Two-electron density-matrix bounds for triplet HBSi with B–Si at 2.3 Å, (8e, 9o)

The model geometry, chosen for the triplet, is linear, with these bond lengths in Å: B–Si 1.88; B–H 1.20. From there B–Si is set to 2.3 Å, the pieces moving rigidly. H is the Coulomb Hamiltonian of 8 electrons in the 9 natural orbitals of a ³A₂ CASSCF/cc-pVDZ solution, with 6 inner orbitals (4 a₁, 1 b₁, 1 b₂) kept full. This finite model is defined by its integrals in double precision, and its lower bounds say nothing about the continuum.

Orbitals (C2v labels; main atomic weights):
1 (a₁): σ(B–H); H 1s 48%, B 2s 27%
2 (a₁): σ(B–Si); Si 3s 76%, B 2p 16%
3 (a₁): σ(B–Si); Si 3p 42%, B 2s 27%, Si 3s 16%
4 (b₁), 5 (b₂): π(B–Si); Si 3p 63%, B 2p 36%
6 (a₁): σ*(B–Si); Si 3p 54%, B 2s 28%
7 (b₁), 8 (b₂): π*(B–Si); B 2p 60%, Si 3p 37%
9 (a₁): σ*(B–H); H 1s 48%, B 2p 37%

The determinant Φ with occupations |222110000⟩ and unpaired spins up lies at −314.0380 hartree. E is H's lowest triplet eigenvalue, in millihartree (mEh) from there, and −E will be called the correlation energy. How closely does each positivity condition bound E, and what does it forbid?

Energy bounds are rounded outwards (lower ones down, upper ones up). The gaps and percentages that follow come from the printed numbers, and are rounded down where marked ≥.

⟨H⟩ is linear in the one- and two-electron density matrices (the moments), so its minimum under conditions that every state obeys is a lower bound, here certified in interval arithmetic. The minimizing moments are called the optimum. With annihilators a, occupations n = a†a and their total N, ⟨B†B⟩ ≥ 0 for any linear combination B of monomials aa (D), a†a† (Q) or a†a (G). For aaa (T1) or a†aa (T2), the three-electron terms cancel in ⟨B†B + BB†⟩ ≥ 0. With S_z = S = 1, the sum rules are ⟨X(N↑ − 5)⟩ = ⟨X(N↓ − 3)⟩ = ⟨XS₊⟩ = 0 for X = 1 or a†a. They fix 10 ↑↑, 15 ↑↓ and 3 ↓↓ electron pairs, and 6, 24 and 15 hole pairs. The 1,455 distinct moments fill blocks of these sizes.
operators | A₁ | A₂ | B₁ | B₂
D, Q, ΔS_z = 0 | 33 | 8 | 20 | 20
D, Q, ΔS_z = ±1 | 12 | 4 | 10 | 10
G, ΔS_z = 0 | 66 | 16 | 40 | 40
G, ΔS_z = ±1 | 33 | 8 | 20 | 20
T1, ΔS_z = ±1/2 | 100 | 60 | 82 | 82
T1, ΔS_z = ±3/2 | 20 | 20 | 22 | 22
T2, ΔS_z = ±1/2 | 345 | 180 | 264 | 264
T2, ΔS_z = ±3/2 | 100 | 60 | 82 | 82

H couples Φ by V = 69 mEh to a function with occupations |222000110⟩ that lies Δ = 303 above it, so those two alone reach about Δ/2 − √(V² + Δ²/4) = −15. Full CI (1,880 ³A₂ functions) gives a state Ψ with the leading weights |222110000⟩ 0.896, |222000110⟩ 0.018, |221011100⟩ 0.014, |221101010⟩ 0.014, |220112000⟩ 0.0065, |022110002⟩ 0.0050 and occupations 1.976, 1.970, 1.916, 0.971, 0.971, 0.060, 0.059, 0.059, 0.019. Ψ proves E ≤ −85.795 and is numerically exact, so a lower bound's gap to that is its own slack. Among cheaper upper bounds, CISD (166 functions) gives −79.0, CISDT (622 functions) gives −81.7 and CISDTQ (1,306 functions) gives −85.629, with excitations counted by orbital occupations.

In the ladder, Pauli caps each spin orbital at one electron. An eigenvalue is the least value of a condition's mean square over B with coefficients of norm 1, and the last column has those below −10⁻⁵ of the next two conditions, at each optimum.
conditions | E ≥ | gap | gap over −E | seconds | eigenvalues
D | −4016 | 3930.205 | 4581% | 2.1 | Q −3.0, G −13
D+Pauli | −2500 | 2414.205 | 2814% | 5.7 | Q −1.0, G −4.6
DQ | −1015 | 929.205 | 1083% | 1.2 | G −2.1, T1 −0.43
DG | −117.3 | 31.505 | 37% | 1.6 | Q −0.033, T1 −0.043
DQG | −107.0 | 21.205 | 25% | 1.8 | T1 −0.021, T2 −0.028
DQG+T1 | −96.00 | 10.205 | 12% | 4.3 | T2 −0.0082
DQG+T2 | −86.786 | 0.991 | 1.2% | 48 | T1 −0.00019
DQG+T1+T2 | −86.781 | 0.986 | 1.1% | 43 | –

D alone lets orbital 1 [σ(B–H)] hold 3.92 electrons, and Pauli closes 39% of the D gap.

The D+Pauli optimum violates Q, for example on orbital 1 [σ(B–H)]. For B = a†₁↑a†₁↓, B†B = (1−n₁↑)(1−n₁↓) = 1 − n₁↑ − n₁↓ + n₁↑n₁↓ has the mean 0.009 in Ψ, but −0.955 in that optimum. In all, Q closes 62% of the D+Pauli gap. Imposing this inequality alone gives E ≥ −2189, or 21% of the gain from Q.

The DQ optimum violates G, for example on orbitals 4 [π(B–Si)] and 7 [π*(B–Si)]. For B = a†₄↑a₇↑, B†B = (1−n₄↑)n₇↑ = n₇↑ − n₄↑n₇↑ has the mean 0.036 in Ψ, but −0.633 in that optimum. In all, G closes 98% of the DQ gap. Imposing this inequality alone gives E ≥ −1010, or 0.6% of the gain from G. All of G on these 2 orbitals gives E ≥ −991, or 2.6% of that gain.

The DG optimum violates Q, for example on orbitals 4, 5 [π(B–Si)] and 7, 8 [π*(B–Si)]. Take B₁ = a†₇↑a†₈↑ and B₂ = a†₄↑a†₅↑.
rounded mean of | Ψ | DG
B₁†B₁ = (1−n₇↑)(1−n₈↑) = 1 − n₇↑ − n₈↑ + n₇↑n₈↑ | 0.921 | 0.894
B₂†B₂ = (1−n₄↑)(1−n₅↑) = 1 − n₄↑ − n₅↑ + n₄↑n₅↑ | 0.021 | 0.010
B₁†B₂ = a₈↑a₇↑a†₄↑a†₅↑ = a†₄↑a†₅↑a₈↑a₇↑ | 0.133 | 0.159
In the last column the cross term's size exceeds the Cauchy–Schwarz limit √(0.894×0.010) = 0.095. For B = B₁ − 4B₂, ⟨B†B⟩ = 0.894 + 16×0.010 − 8×0.159 = −0.218, against 0.193 in Ψ. In all, Q closes 33% of the DG gap. Imposing this 2×2 block alone gives E ≥ −117.1, or 1.9% of the gain from Q. All of Q on these 4 orbitals gives E ≥ −117.0, or 2.9% of that gain.

The DQG optimum violates T1, for example on orbitals 2 [σ(B–Si)], 4, 5 [π(B–Si)] and 7, 8 [π*(B–Si)]. Take B₁ = a₅↑a₄↑a₂↓ and B₂ = a₈↑a₇↑a₂↓ (braces are anticommutators).
rounded mean of | Ψ | DQG
{B₁†, B₁} = n₂↓n₄↑n₅↑ + (1−n₂↓)(1−n₄↑)(1−n₅↑) = 1 − n₂↓ − n₄↑ − n₅↑ + n₂↓n₄↑ + n₂↓n₅↑ + n₄↑n₅↑ | 0.930 | 0.919
{B₂†, B₂} = n₂↓n₇↑n₈↑ + (1−n₂↓)(1−n₇↑)(1−n₈↑) | 0.025 | 0.011
{B₁†, B₂} = [n₂↓ + (1−n₂↓)]a†₄↑a†₅↑a₈↑a₇↑ = a†₄↑a†₅↑a₈↑a₇↑ | 0.133 | 0.153
In the last column the cross term's size exceeds the Cauchy–Schwarz limit √(0.919×0.011) = 0.101. For B = B₁ − 5B₂, ⟨B†B + BB†⟩ = 0.919 + 25×0.011 − 10×0.153 = −0.336, against 0.225 in Ψ. In all, T1 closes 52% of the DQG gap. Imposing this 2×2 block alone gains next to nothing. All of T1 on these 5 orbitals gives E ≥ −106.7, or 2.7% of the gain from T1.

The DQG optimum violates T2, for example on orbitals 1 [σ(B–H)], 4, 5 [π(B–Si)] and 7, 8 [π*(B–Si)]. Take B₁ = a†₇↑a₅↑a₁↓ and B₂ = a†₄↑a₈↑a₁↓.
rounded mean of | Ψ | DQG
{B₁†, B₁} = n₁↓n₅↑(1−n₇↑) + (1−n₁↓)(1−n₅↑)n₇↑ = n₇↑ + n₁↓n₅↑ − n₁↓n₇↑ − n₅↑n₇↑ | 0.924 | 0.921
{B₂†, B₂} = n₁↓(1−n₄↑)n₈↑ + (1−n₁↓)n₄↑(1−n₈↑) | 0.030 | 0.018
{B₁†, B₂} = −[n₁↓ + (1−n₁↓)]a†₄↑a†₅↑a₈↑a₇↑ = −a†₄↑a†₅↑a₈↑a₇↑ | −0.133 | −0.153
In the last column the cross term's size exceeds the Cauchy–Schwarz limit √(0.921×0.018) = 0.129. For B = B₁ + 5B₂, ⟨B†B + BB†⟩ = 0.921 + 25×0.018 − 10×0.153 = −0.159, against 0.344 in Ψ. In all, T2 closes 95% of the DQG gap. Imposing this 2×2 block alone gains next to nothing. All of T2 on these 5 orbitals gives E ≥ −106.4, or 3.0% of the gain from T2.

The DQG+T1 optimum violates T2, for example on orbitals 1 [σ(B–H)], 6 [σ*(B–Si)] and 9 [σ*(B–H)]. Take B₁ = a†₉↓a₉↑a₁↑ and B₂ = a†₆↓a₉↑a₁↑.
rounded mean of | Ψ | DQG+T1
{B₁†, B₁} = n₁↑n₉↑(1−n₉↓) + (1−n₁↑)(1−n₉↑)n₉↓ = n₉↓ + n₁↑n₉↑ − n₁↑n₉↓ − n₉↑n₉↓ | 0.0023 | 0.0020
{B₂†, B₂} = n₁↑(1−n₆↓)n₉↑ + (1−n₁↑)n₆↓(1−n₉↑) | 0.0019 | 0.0005
{B₁†, B₂} = −[n₁↑n₉↑ − (1−n₁↑)(1−n₉↑)]a†₆↓a₉↓ = (1 − n₁↑ − n₉↑)a†₆↓a₉↓ | 0.0007 | 0.0015
In the last column the cross term's size exceeds the Cauchy–Schwarz limit √(0.0020×0.0005) = 0.0010. For B = B₁ − 2B₂, ⟨B†B + BB†⟩ = 0.0020 + 4×0.0005 − 4×0.0015 = −0.0020, against 0.0071 in Ψ. In all, T2 closes 90% of the DQG+T1 gap. Imposing this 2×2 block alone gains next to nothing. All of T2 on these 3 orbitals gives E ≥ −95.98, or 0.2% of the gain from T2.

The optima's moments, here and above, are uncertified. In this selection, n with no arrow counts both spins, and S is an orbital's spin.
rounded mean of | Ψ | DQG+T1+T2 | DQG+T1 | DQG | DQ
n₁ | 1.976 | 1.975 | 1.968 | 1.960 | 1.141
n₂ | 1.970 | 1.968 | 1.961 | 1.948 | 1.081
n₃ | 1.916 | 1.911 | 1.882 | 1.863 | 1.096
n₄, n₅ | 0.971 | 0.970 | 0.970 | 0.977 | 0.944
n₆ | 0.060 | 0.064 | 0.074 | 0.078 | 0.689
n₇, n₈ | 0.059 | 0.062 | 0.077 | 0.086 | 0.876
n₉ | 0.019 | 0.019 | 0.021 | 0.027 | 0.351
a†₆↑a†₆↓a₃↓a₃↑ | −0.083 | −0.085 | −0.085 | −0.085 | −0.280
a†₉↑a†₉↓a₁↓a₁↑ | −0.074 | −0.074 | −0.080 | −0.089 | −0.029
a†₇↑a†₇↓a₃↓a₃↑ | −0.068 | −0.068 | −0.074 | −0.072 | −0.471
S₄·S₅ | 0.233 | 0.232 | 0.223 | 0.212 | 0.047
S₃·S₆ | −0.019 | −0.019 | −0.020 | −0.019 | 0.054

So −86.781 ≤ E ≤ −85.795. CISD provably holds at least 79.0/107.0 ≥ 73.8% of the correlation energy by DQG, and 79.0/86.781 ≥ 91.0% by DQG+T1+T2.